Bounding an observable with 2-RDM conditions: 10 electrons in 7 orbitals of methyl nitrite with its O2–N–O4 angle at 120°

Methyl nitrite (CH₃NO₂, SMILES CON=O, with its heavy atoms numbered from the left), with its O2–N–O4 angle set to 120°. Bond lengths in Å: O2–N 1.33; N–O4 1.20. We keep 10 electrons in 7 localized RHF/6-31G orbitals, and freeze the other 22. Filled in the mean field: 1 = σ(O2–N), 2 = sp(O4), 3 = p(O2), 4 = π(N–O4), 5 = sp(N). Empty: 6 = π*(N–O4), 7 = σ*(O2–N).

H = Σ h_pq E_pq + ½ Σ (pq|rs)(E_pq E_rs − δ_qr E_ps), where E_pq = a_p†a_q + b_p†b_q, and a and b annihilate up and down electrons. Our bounds are for this finite model, defined by these rounded integrals, with h_pq = h_qp, (pq|rs) = (qp|rs) = (rs|pq) and all others zero. Repulsion integrals under 12 were replaced by their mean field. All energies are in millihartree.
h11 = −5362, h22 = −4573, h33 = −4201, h44 = −4483, h55 = −4644, h66 = −4396, h77 = −4396, h12 = 25, h15 = −237, h17 = 214, h25 = 15, h27 = −39, h34 = −152, h36 = −136, h46 = −189, h57 = 109
(11|11) = 803, (11|22) = 276, (11|33) = 610, (11|44) = 380, (11|55) = 501, (11|66) = 488, (11|77) = 730, (22|22) = 870, (22|33) = 229, (22|44) = 593, (22|55) = 300, (22|66) = 483, (22|77) = 312, (33|33) = 717, (33|44) = 287, (33|55) = 343, (33|66) = 372, (33|77) = 570, (44|44) = 588, (44|55) = 439, (44|66) = 542, (44|77) = 412, (55|55) = 824, (55|66) = 558, (55|77) = 551, (66|66) = 588, (66|77) = 522, (77|77) = 723
(13|13) = 46, (15|15) = 23, (16|16) = 19, (17|17) = 204, (24|24) = 78, (26|26) = 53, (34|34) = 12, (36|36) = 61, (37|37) = 26, (45|45) = 29, (46|46) = 173, (56|56) = 64, (57|57) = 45, (67|67) = 27
(11|15) = 28, (11|17) = 36, (11|27) = 17, (11|34) = 28, (11|36) = −37, (11|46) = 113, (11|57) = −59, (22|17) = −48, (22|27) = −19, (22|34) = −41, (22|36) = 65, (22|46) = −202, (22|57) = 18, (33|17) = 148, (33|27) = 12, (33|36) = −120, (33|46) = 62, (33|57) = −45, (44|17) = −85, (44|36) = 70, (44|46) = −73, (44|57) = 14, (55|15) = 17, (55|17) = −141, (55|34) = 45, (55|36) = 66, (55|46) = 154, (55|57) = 17, (66|15) = 14, (66|17) = −99, (66|34) = 17, (66|36) = 59, (66|46) = 38, (77|15) = 18, (77|27) = 12, (77|34) = 26, (77|36) = −22, (77|46) = 113, (77|57) = −38
(13|37) = 25, (13|56) = 16, (13|67) = −22, (14|16) = 12, (14|56) = 12, (14|67) = −14, (15|17) = −18, (15|46) = 13, (15|57) = −27, (16|47) = −12, (16|56) = 17, (16|67) = −17, (17|34) = −21, (17|36) = −84, (17|46) = −40, (17|57) = −13, (23|24) = −14, (23|26) = 12, (24|26) = −63, (34|46) = 42, (35|45) = 12, (35|56) = 18, (45|56) = 42, (47|67) = 14, (56|67) = −17

We want two-sided bounds on A = E63, the one-electron density matrix element between p(O2) and π*(N–O4), in the lowest singlet. Which conditions matter for it? The variational 2-RDM (two-electron reduced density matrix) lower bound, or bootstrap, is a semidefinite program. Its unknowns are the one- and two-body moments (expectation values), and it minimizes ⟨H⟩ under conditions that the true state meets. The moments that it finds, the minimizer, need not be those of any state. They can be taken real, and averaged over spin rotations and the changes of orbitals' signs that leave H unchanged. We start with the sum rules ⟨N⟩ = 10, ⟨E_pq N⟩ = 10⟨E_pq⟩ and ⟨S²⟩ = 0, and with ⟨O†O⟩ ≥ 0 for every O that removes two electrons (the P condition), adds two (Q) or moves one (G). To bound A, we minimize ⟨A⟩ or ⟨−A⟩ instead, with the ceiling ⟨H⟩ ≤ −27348.31, which is just above the energy of the trial state. At each step we try further conditions, going on to larger ones, up to a limit, if none gains much. We shortlist them by their results, and from that list keep the cheapest that narrows the range at least half as much as the best. Tables also give the gain in the energy bound.

For orbital 1, say, α1 = a1†a1, β1 = b1†b1, α1′ = 1 − α1, n1 = E11, m1 = 2 − n1, S1 is its spin, and s1 and d1 project on single and double occupation. A configuration lists the number of electrons in each orbital. We compare with a trial state, here the lowest singlet eigenvector, at −27348.318. Its main configurations, with their weights rounded down, are 2222200 93.2%, 2220220 3.7%, 1212211 0.80%, 0222202 0.73%, 2222020 0.25%, 2202220 0.22%. Numbers are computed in floating point unless they are called proved. Proved bounds are rounded outwards. Unproved energies and gains can be off by 1 in their last digit, as we round them so that they add up. Working uses the printed numbers, an expectation value given without working uses the unrounded moments, and a 0 may be a small number rounded.

The trial state has ⟨A⟩ = 0.0523. Adding λA to H, made Hermitian, would change its energy by λ⟨A⟩ − ½χλ² to second order, with χ = 2.1 per hartree. So actual states with a small extra energy g can shift ⟨A⟩ by about √(2χg). P, Q and G bound the energy by −27351.584, which is g = 3.274 below the ceiling, and that suggests a range of ±0.1173. Diagonalizing H + λA for all λ shows that actual singlet states within that g shift it by −0.1192 and +0.1147 at most.

Step 1. The range is −0.0708 to 0.1668, a width of 0.2376. We always look at the end that is further from the trial state's value. Here that is the lower end, the minimizer of ⟨A⟩. We show a few of the moments, rounded, in units of 10⁻⁵. We mostly pick ones that differ a lot from the trial state's, or that A or a test below depends on.
moment | meaning | trial state | minimizer
m1n7 | holes in σ(O2–N) times electrons in σ*(O2–N) | 4250 | 4817
m5n7 | holes in sp(N) times electrons in σ*(O2–N) | 498 | 1390
n6n7 | electrons in π*(N–O4) times electrons in σ*(O2–N) | 1297 | 2584
E63 | an electron from p(O2) to π*(N–O4) | 5230 | −7084
E51² | a pair from σ(O2–N) to sp(N) | 527 | 908
E64² | a pair from π(N–O4) to π*(N–O4) | −37708 | −39463
E34E64 | electrons from π(N–O4) to p(O2) and from π(N–O4) to π*(N–O4) | 1089 | −1565
Against the trial state, the minimizer changes the terms of H that move no electrons by +3.90. Among the others, it saves most on moving a pair from π(N–O4) to π*(N–O4) (−3.04), then a pair from σ(O2–N) to σ*(O2–N) (−2.84), then two electrons from π(N–O4) to p(O2) and π*(N–O4) (−2.23).
With K = n6 + n7 electrons excited, ⟨K(K − 1)⟩/⟨K⟩ would be 1 for double excitations alone. It is 1.02 in the trial state and 1.19 in the minimizer, whose excitations come in larger bunches.

In the first two steps we search separately for broken equations ⟨[H, E_pq]⟩ = 0, and may reserve a numbered test for one of them, even if other kinds of test promise more. To find the other numbered tests, we scan thousands of simple inequalities at the minimizer, and pick a few that it breaks, favouring short ones with a large estimated gain.

(1) An eigenstate's energy doesn't change to first order when p(O2) is rotated into π*(N–O4), so ⟨[H, E63]⟩ = 0. We write out the commutator's largest terms, with the moments as plain numbers, and add the others last.
⟨[H, E63]⟩ = ⟨535 E63 − 247 E71E63 − 42 E64² + 179 E63² − 98 m4 + 49 m4n6 + 59 n6 + …⟩ = 535(−0.07084) − 247(0.15323) − 42(−0.39463) + 179(−0.05901) − 98(0.0893) + 49(0.17497) + 59(0.11253) + 13.276 ≈ −49.998, which is impossible.

(2) X = α1′ + β6 − α7 takes integer values, so X(X − 1) ≥ 0.
⟨½X(X − 1)⟩ = ⟨α7 + α1′β6 − α1′α7 − β6α7⟩ = 1567 + 450 − 1369 − 684 = −36, which is impossible. The trial state gives 145.

Erdahl's T1 condition is ⟨O†O + OO†⟩ ≥ 0 for any sum O of products of three annihilators. The three-body terms cancel.
(3) This tests the amplitude for moving a pair from σ(O2–N) to sp(N) with the T1 operators u = a1b1a7, v = a5b5a7 and w = a3b3a7, writing (u,v) for ⟨u†v + vu†⟩.
(u,u) = ⟨α1β1α7 + α1′β1′α7′⟩ = ⟨α7 + α1′β1′ − α1′α7 − β1′α7⟩ = 1567 + 912 − 1369 − 1040 = 70
(v,v) = ⟨α5β5α7 + α5′β5′α7′⟩ = ⟨α7 + α5′β5′ − α5′α7 − β5′α7⟩ = 1567 + 441 − 341 − 355 = 1312
(w,w) = ⟨α3β3α7 + α3′β3′α7′⟩ = ⟨α7 + α3′β3′ − α3′α7 − β3′α7⟩ = 1567 + 209 − 296 − 295 = 1185
(u,v) = ⟨a5†b5†b1a1⟩ = 454
(u,w) = ⟨a3†b3†b1a1⟩ = 277
(v,w) = ⟨a5†b5†b3a3⟩ = 244
For O = 7u − 2v − w, (O,O) = 49(70) + 4(1312) + 1185 − 28(454) − 14(277) + 4(244) = −5751, which is impossible. The trial state gives 4975.

T2 is like T1, but for products of a creator followed by two annihilators. T2′ extends T2 by letting each of its two squares add its own single annihilators, on any of the same orbitals, to O. Three sets in braces give the orbitals for each of O's three factors. Doublet or quartet limits O to that spin. We can ask that a few orbitals have a positive reduced density matrix, with only the electron numbers and spins that the other orbitals can complete. Its higher moments are new unknowns, shared with any other condition on those orbitals. The Brillouin conditions are ⟨[H, E_pq]⟩ = 0, which holds in any eigenstate.
A condition's cost is its number of Lagrange multipliers: one for an equation or inequality, and r(r + 1)/2 for each spin block with r rows, which makes 3724 for P, Q and G.
To search for good orbitals for a type of condition, we estimate the gains of many choices for the end that we look at, solve with up to three of the most promising, and list the best for that end. Other candidates may just take the orbitals of a numbered test. In all we solve with 14 conditions, and list 9.
condition | cost | energy gain | least ⟨A⟩ | greatest ⟨A⟩ | width
(1) alone | 1 | 0.000 | −0.0149 | 0.1159 | 0.1308
(2) alone | 1 | 0.029 | −0.0706 | 0.1665 | 0.2371
Brillouin conditions | 21 | 0.000 | −0.0042 | 0.1036 | 0.1078
T1 on {7}{1,3,5}{1,3,5} | 51 | 0.069 | −0.0665 | 0.1664 | 0.2329
density matrix of {1,5,7} | 91 | 0.490 | −0.0577 | 0.1614 | 0.2191
density matrix of {1,6,7} | 91 | 0.113 | −0.0664 | 0.1659 | 0.2323
density matrices of {1,4,7}, {1,5,6} and {1,5,7} | 273 | 0.850 | −0.0477 | 0.1563 | 0.2040
quartet T2 on {4,5,6,7}†{1,6,7}{4,6,7} | 300 | 0.543 | −0.0568 | 0.1612 | 0.2180
T2′ on {4,6}†{1,7}{1,5,7} | 372 | 0.463 | −0.0594 | 0.1606 | 0.2200
The Brillouin conditions close 0% of the energy gap, but 55% of the range. We keep (1) alone.

Step 2. We look at the lower end, the minimizer of ⟨A⟩. The unit is now 10⁻⁴.
moment | meaning | trial state | minimizer
m4 | holes in π(N–O4) | 808 | 950
m1n7 | holes in σ(O2–N) times electrons in σ*(O2–N) | 425 | 484
E63 | an electron from p(O2) to π*(N–O4) | 523 | −149
E71 | an electron from σ(O2–N) to σ*(O2–N) | 150 | −324
E64² | a pair from π(N–O4) to π*(N–O4) | −3771 | −4070
⟨K(K − 1)⟩/⟨K⟩ is 1.22, against 1.02 in the trial state.

(4) An eigenstate's energy doesn't change to first order when σ(O2–N) is rotated into σ*(O2–N), so ⟨[H, E71]⟩ = 0.
⟨[H, E71]⟩ = ⟨1455 E71 − 181 n6 + 170 m4 − 134 E64 − 36 E71² − 314 E63 − 271 m3 + …⟩ = 1455(−0.0324) − 181(0.113) + 170(0.095) − 134(0.0653) − 36(−0.1895) − 314(−0.0149) − 271(0.01) + 3.37 ≈ −48.03, which is impossible.

(5) This tests the amplitude for moving a pair from σ(O2–N) to sp(N) with the T1 operators u = a1b1a7, v = a1b5a7 and w = a5b5a7.
(u,u) = ⟨α1β1α7 + α1′β1′α7′⟩ = ⟨α7 + α1′β1′ − α1′α7 − β1′α7⟩ = 154 + 94 − 135 − 107 = 6
(v,v) = ⟨α1β5α7 + α1′β5′α7′⟩ = ⟨α7 + α1′β5′ − α1′α7 − β5′α7⟩ = 154 + 20 − 135 − 39 = 0
(w,w) = ⟨α5β5α7 + α5′β5′α7′⟩ = ⟨α7 + α5′β5′ − α5′α7 − β5′α7⟩ = 154 + 48 − 37 − 39 = 126
(u,v) = ⟨−b5†b1α1′ + b5†b1α7⟩ = −20 + 27 = 7
(u,w) = ⟨a5†b5†b1a1⟩ = 48
(v,w) = ⟨−a5†a1β5′ + a5†a1α7⟩ = −4 + 21 = 17
For O = 4u − v − w, (O,O) = 16(6) + 0 + 126 − 8(7) − 8(48) + 2(17) = −184, which is impossible. The trial state gives 165.

Braces limit O to some orbitals.
We solve with 13 conditions, and list 7.
condition | cost | energy gain | least ⟨A⟩ | greatest ⟨A⟩ | width
(4) alone | 1 | 0.000 | −0.0060 | 0.1050 | 0.1110
(5) with any coefficients | 6 | 0.016 | −0.0128 | 0.1159 | 0.1287
Brillouin conditions | 21 | 0.000 | −0.0042 | 0.1036 | 0.1078
density matrix of {1,5,7} | 91 | 0.490 | −0.0069 | 0.1138 | 0.1207
T2′ on {4,6}†{1,7}{1,7} | 139 | 0.276 | −0.0092 | 0.1148 | 0.1240
quartet T2 on {1,4,6,7} | 300 | 0.471 | −0.0063 | 0.1138 | 0.1201
T2 on {1,4,5,6}†{1,7}{1,5,7} | 606 | 0.645 | −0.0032 | 0.1123 | 0.1155
We keep (4) alone.

Step 3. We look at the lower end, the minimizer of ⟨A⟩.
moment | meaning | trial state | minimizer
d7 | σ*(O2–N) doubly occupied | 95 | 130
m3 | holes in p(O2) | 177 | 91
m4 | holes in π(N–O4) | 808 | 974
E63 | an electron from p(O2) to π*(N–O4) | 523 | −60
E64² | a pair from π(N–O4) to π*(N–O4) | −3771 | −4118
⟨K(K − 1)⟩/⟨K⟩ is 1.24, against 1.02 in the trial state.

(6) This tests the amplitude for moving two electrons from σ(O2–N) and π*(N–O4) to π(N–O4) and σ*(O2–N) with the T2 operators u = b7†a1a7 and v = b6†a4a7.
(u,u) = ⟨α1α7β7′ + α1′α7′β7⟩ = ⟨α7 − α1′α7 + α1′β7 − α7β7⟩ = 151 − 132 + 109 − 130 = −2, which is already impossible
(v,v) = ⟨α4β6′α7 + α4′β6α7′⟩ = ⟨α7 + α4′β6 − α4′α7 − β6α7⟩ = 151 + 466 − 21 − 68 = 528
(u,v) = ⟨−a4†b7†b6a1⟩ = −89
For O = 6u + v, (O,O) = 36(−2) + 528 + 12(−89) = −612, which is impossible. The trial state gives 242.

(7) W = 5 S1·S7 − 3 S4·S7 vanishes unless σ*(O2–N) has an unpaired electron. If only orbital 1 has one too, W ≥ −15/4, and if only 4 has, W ≥ −¾. If both have, W is ½ in the quartet and −4 or 3 in the doublets. So W ≥ −4 s7.
⟨4 s7 + 5 S1·S7 − 3 S4·S7⟩ = 4(41) + 5(−34) − 3(8) = −30, which is impossible. The trial state gives 64.

A triangle inequality says that the probabilities of an occupation pattern on three spin orbitals and of its opposite have a nonnegative sum. The stability condition is ⟨[O†, [H, O]]⟩ ≥ 0 for every combination O of the E_pq, which keeps N and S and so can't lower the energy.
We solve with 16 conditions, and list 10.
condition | cost | energy gain | least ⟨A⟩ | greatest ⟨A⟩ | width
(6) alone | 1 | 0.148 | −0.0019 | 0.1050 | 0.1069
Brillouin conditions | 21 | 0.000 | −0.0042 | 0.1036 | 0.1078
T2 on {1,5} | 39 | 0.037 | −0.0047 | 0.1050 | 0.1097
density matrix of {1,4,7} | 91 | 0.262 | −0.0018 | 0.1042 | 0.1060
(7) for every choice of orbitals | 210 | 0.001 | −0.0058 | 0.1050 | 0.1108
T2′ on {1,5,7} | 606 | 0.348 | −0.0002 | 0.1043 | 0.1045
quartet T2 on {1,3,4,5,6,7}†{1,6,7}{5,6,7} | 666 | 1.044 | 0.0103 | 0.0982 | 0.0879
all triangle inequalities | 728 | 0.031 | −0.0058 | 0.1050 | 0.1108
T2 on {1,4,5,6,7}†{1,7}{1,4,7} | 940 | 0.514 | 0.0022 | 0.1037 | 0.1015
stability condition | 1225 | 0.000 | −0.0060 | 0.1050 | 0.1110
The Brillouin conditions close 0% of the energy gap, and 3% of the range. We keep quartet T2 on {1,3,4,5,6,7}†{1,6,7}{5,6,7}.

Step 4. We look at the upper end, the minimizer of ⟨−A⟩. The unit is now 10⁻⁵.
moment | meaning | trial state | minimizer
m3 | holes in p(O2) | 1767 | 3849
S1·S2 | spin correlation of σ(O2–N) and sp(O4) | 0 | 12
S2·S7 | spin correlation of sp(O4) and σ*(O2–N) | 0 | −18
E63 | an electron from p(O2) to π*(N–O4) | 5230 | 9815
E71E63 | electrons from σ(O2–N) to σ*(O2–N) and from p(O2) to π*(N–O4) | 17365 | 21184

(8) X = β2′ + α7 − α2′ takes integer values, so X(X − 1) ≥ 0.
⟨½X(X − 1)⟩ = ⟨α2′ − α2′β2′ − α2′α7 + β2′α7⟩ = 39 − 35 − 23 + 11 = −8, which is impossible. The trial state gives 0.3.

(9) The spin of σ(O2–N) can couple to sp(O4) only while that holds one electron, and S1·S2 is −¾ in a singlet and ¼ in a triplet. So S1·S2 ≤ ¼ s2.
⟨¼ s2 − S1·S2⟩ = ¼(8) − 12 = −10, which is impossible. The trial state gives 0.4.

We solve with 23 conditions, and list 10. From a long list like this one we also drop some at random, but never the best of all for that end.
condition | cost | energy gain | least ⟨A⟩ | greatest ⟨A⟩ | width
density matrix of {2,7} | 15 | 0.013 | 0.0104 | 0.0980 | 0.0876
density matrix of {1,2} | 15 | 0.014 | 0.0104 | 0.0980 | 0.0876
Brillouin conditions | 21 | 0.001 | 0.0113 | 0.0968 | 0.0855
(9) for every choice of orbitals | 42 | 0.012 | 0.0104 | 0.0981 | 0.0877
(8) for every choice of orbitals | 42 | 0.013 | 0.0104 | 0.0980 | 0.0876
T1 on {1,5}{1,3,6,7}{3,4,5,6,7} | 1264 | 0.084 | 0.0111 | 0.0977 | 0.0866
T2′ on {1,3,4,5}†{3,4,5}{3,6,7} | 3768 | 0.147 | 0.0118 | 0.0956 | 0.0838
all of T1 | 6958 | 0.304 | 0.0147 | 0.0950 | 0.0803
T2 on {1,3,4,5}†{1,3,6,7}{3,4,5,6,7} | 9346 | 0.579 | 0.0160 | 0.0903 | 0.0743
T2′ on {1,3,4,5,6}†{3,6,7}{1,3,4,5} | 9668 | 0.823 | 0.0201 | 0.0879 | 0.0678
We keep T2 on {1,3,4,5}†{1,3,6,7}{3,4,5,6,7}.

Step 5. We look at the upper end, the minimizer of ⟨−A⟩. The unit is now 10⁻⁴.
moment | meaning | trial state | minimizer
m3 | holes in p(O2) | 177 | 340
m3n6 | holes in p(O2) times electrons in π*(N–O4) | 244 | 504
E63 | an electron from p(O2) to π*(N–O4) | 523 | 903
E71 | an electron from σ(O2–N) to σ*(O2–N) | 150 | 263
E71E63 | electrons from σ(O2–N) to σ*(O2–N) and from p(O2) to π*(N–O4) | 1737 | 2121

We solve with 20 conditions, and list 10.
condition | cost | energy gain | least ⟨A⟩ | greatest ⟨A⟩ | width
Brillouin conditions | 21 | 0.000 | 0.0169 | 0.0892 | 0.0723
density matrix of {1,3,5,7} | 507 | 0.294 | 0.0210 | 0.0882 | 0.0672
T2′ on {1,2,7} | 606 | 0.013 | 0.0163 | 0.0900 | 0.0737
T1 on {1,3,5,6,7} | 875 | 0.055 | 0.0166 | 0.0897 | 0.0731
T2′ on {3,4,6}†{1,7}{3,4,6} | 1252 | 0.137 | 0.0180 | 0.0892 | 0.0712
T1 on {1,6}{1,3,4,5,7}{3,4,5,6,7} | 1411 | 0.125 | 0.0177 | 0.0890 | 0.0713
T1 on {1,3,4,5,6,7} | 2695 | 0.176 | 0.0186 | 0.0886 | 0.0700
T2 on {2,3,4,6,7}†{6,7}{1,3,4,5,6} | 5595 | 0.105 | 0.0173 | 0.0886 | 0.0713
all of T1 | 6958 | 0.209 | 0.0193 | 0.0883 | 0.0690
T2′ on {1,2,3,4,5}†{2,3,6,7}{4,5,6,7} | 14080 | 0.467 | 0.0225 | 0.0843 | 0.0618
We keep the density matrix of {1,3,5,7}.

Step 6. We look at the upper end, the minimizer of ⟨−A⟩.
moment | meaning | trial state | minimizer
m3 | holes in p(O2) | 177 | 326
m3n6 | holes in p(O2) times electrons in π*(N–O4) | 244 | 478
E63 | an electron from p(O2) to π*(N–O4) | 523 | 882
E71 | an electron from σ(O2–N) to σ*(O2–N) | 150 | 256
E71E63 | electrons from σ(O2–N) to σ*(O2–N) and from p(O2) to π*(N–O4) | 1737 | 2099

We solve with 19 conditions, and list 10.
condition | cost | energy gain | least ⟨A⟩ | greatest ⟨A⟩ | width
Brillouin conditions | 21 | 0.001 | 0.0218 | 0.0871 | 0.0653
T2 on {1,2,7} | 423 | 0.011 | 0.0213 | 0.0880 | 0.0667
density matrix of {1,3,6,7} | 507 | 0.274 | 0.0243 | 0.0836 | 0.0593
T2′ on {1,2,7} | 606 | 0.011 | 0.0213 | 0.0880 | 0.0667
density matrices of {1,2,5,7} and {1,3,6,7} | 1014 | 0.335 | 0.0253 | 0.0830 | 0.0577
stability condition | 1225 | 0.000 | 0.0210 | 0.0882 | 0.0672
quartet T2 on {1,3,4,6,7} | 1275 | 0.296 | 0.0255 | 0.0851 | 0.0596
quartet T2 on {1,3,4,5,6,7} | 4095 | 0.576 | 0.0298 | 0.0803 | 0.0505
all of T1 | 6958 | 0.120 | 0.0230 | 0.0867 | 0.0637
T2′ on {1,3,4,6}†{4,6,7}{1,3,4,5,7} | 7962 | 0.283 | 0.0249 | 0.0842 | 0.0593
We keep the density matrices of {1,2,5,7} and {1,3,6,7}.

For comparison, we add whole conditions to P, Q and G in place of ours.
condition | cost | energy gap | width | width with the Brillouin conditions too
all of T1 | 6958 | 2.420 | 0.2033 | 0.0901
all of T2′ | 74781 | 0.148 | 0.0511 | 0.0214

For the conditions that we kept, the Lagrange multipliers write A and −A as constants plus terms with nonnegative expectation values (sum-of-squares certificates, too long to print). Rounding them and the trial state, checking in exact arithmetic and rounding the result outwards proves 0.0253 ≤ ⟨A⟩ ≤ 0.0830.